Sum-rule bounds on the π polarizability of 1H-tetrazole

1H-Tetrazole, CH₂N₄, is the planar ring NH–N–N–N–CH, numbered 1 to 5 in that order. The ring atoms lie on a circle in the yz plane, with z pointing from its centre to N1 and numbers increasing from +z towards +y, and outside bonds are radial. It has N1–N2 = 1.33, N2–N3 = 1.29, N3–N4 = 1.36, N4–C5 = 1.31, C5–N1 = 1.36, N–H = 1.01 and C–H = 1.09 Å. Ĥ is the Coulomb Hamiltonian of 6 π electrons (30 more are frozen) in 5 orbitals: π₁² π₂² π₃² of Hartree–Fock (RHF) in cc-pVDZ, and the 2 virtual π combinations closest to the STO-3G space. Its rounded integrals define a finite-basis problem, not the continuum one. Energies are in Eh, with totals counted from E(RHF) = −256.773 Eh. The Fock levels are π₁ −0.675 (35% on N1), π₂ −0.454 (43% on N1), π₃ −0.413 (34% each on C5 and N2), π₄ 0.208 (39% on N2) and π₅ 0.269 (40% on N4). Percentages are uncertified weights of orbitals on atoms and, below, of vectors in excitations i → a of the RHF determinant (only the largest are listed).

ψ is the lowest of 50 ¹A′ states (in Cs). An excited state n, at ω above it, has strength s = |⟨n|Z|ψ⟩|², where Z sums the electrons' coordinates. Bound α_zz = 2Σs/ω, and likewise α_yy, in atomic units, from the sums m_k = Σsωᵏ, which are expectation values in ψ, and a sharp floor under ω. Bounds are rounded outwards. Widths are taken from the printed bounds; other table entries, intermediate steps and diagnostics use unrounded values.

Z takes ψ into 49 excited ¹A′ states, as 45% π₂ → π₄, 36% π₃ → π₅ and 5.2% π₂ → π₅. The lowest (35% π₂ → π₄) has ω ≥ Δ = 0.318. Both ψ and Δ come from an untimed diagonalization, and are then verified. The sums are m₀ = 3.24583, m₁ = 1.57028, m₂ = 0.788810 and m₃ = 0.417669. Putting every ω at Δ gives Unsöld's α_zz ≤ 2m₀/Δ = 6.4917/0.318 ≈ 20.5. The mean is a₁ = m₁/m₀ = 0.48378, so by convexity α_zz ≥ 6.4917/0.48378 ≈ 13.41. With the variance b₁² = m₂/m₀ − a₁² ≈ 0.00898, the worst case is a 2×2 matrix with elements a₁, b₁ and a* that has one level at Δ. That needs a* = 0.318 + 0.00898/(0.48378 − 0.318) ≈ 0.372, so α_zz ≤ 6.4917/(0.48378 − 0.00898/0.3721) ≈ 14.13. From m₃ the true element is a₂ ≈ 0.7537, and 6.4917/(0.48378 − 0.00898/0.7537) ≈ 13.757 is a lower bound again. In general the sums through m_2k fix k Lanczos steps, and α_zz = 2m₀/(a₁ − b₁²/(a₂ − b₂²/…)). As the derivatives of 1/ω alternate in sign, this is too low when cut off after a_k (Gauss), and too high when closed by the a* that puts a pole at Δ (Radau):
k | a_k | b_k | a* | α_zz ≥ | ≤ | width/middle
1 | 0.4838 | 0.09474 | 0.3721 | 13.41 | 14.13 | 5.2%
2 | 0.7537 | 0.2314 | 0.4584 | 13.757 | 13.822 | 0.47%
3 | 1.020 | 0.3956 | 0.5966 | 13.783 | 13.794 | 0.080%
4 | 1.141 | 0.4792 | 0.7399 | 13.7876 | 13.7897 | 0.015%

The 4 steps take 0.4 ms. At k = 2, Gauss puts the rounded strengths 2.951 at 0.454 and 0.295 at 0.784, and Radau 0.262 at 0.318, 2.856 at 0.480 and 0.128 at 0.897. The uncertified spectrum's main lines are 1.81 at 0.438 (33% π₂ → π₄), 0.696 at 0.470 (58% π₂ → π₅) and 0.347 at 0.558 (50% π₁ → π₄). Radau's pole at Δ gives 12% of its bound, but the real level only 1.7% of α_zz. The upper side has 50% of the unrounded slack. The oscillator strengths sum to 2m₁ = 3.14, against 6 active electrons.

Y takes ψ into 49 excited ¹A′ states, as 50% π₃ → π₄, 30% π₂ → π₅ and 5.7% π₃ → π₅. The lowest (35% π₂ → π₄) has ω ≥ Δ = 0.318. Here m₀ = 2.505, so α_yy ≤ 5.010/0.318 ≈ 15.8, and then:
k | a_k | b_k | a* | α_yy ≥ | ≤ | width/middle
1 | 0.4689 | 0.08719 | 0.3684 | 10.68 | 11.18 | 4.6%
2 | 0.8730 | 0.3173 | 0.5176 | 10.885 | 10.945 | 0.55%
3 | 0.9589 | 0.4331 | 0.7431 | 10.913 | 10.926 | 0.12%

By each table's last row, the difference α_zz − α_yy lies in [2.8616, 2.8767], and its sign is settled at k = 1. At a frequency ν < 0.318, 2/ω becomes 1/(ω − ν) + 1/(ω + ν). At k = 4, the ν² coefficient of α_zz lies in [65.69, 65.94], and α_zz(ν) in:
ν | k = 1 | k = 2 | k = 4
0.095 | [13.95, 14.91] | [14.36, 14.47] | [14.4085, 14.4135]
0.19 | [15.8, 18.3] | [16.56, 16.96] | [16.684, 16.718]
0.29 | [20.9, 42.7] | [22.8, 28.9] | [23.4, 24.6]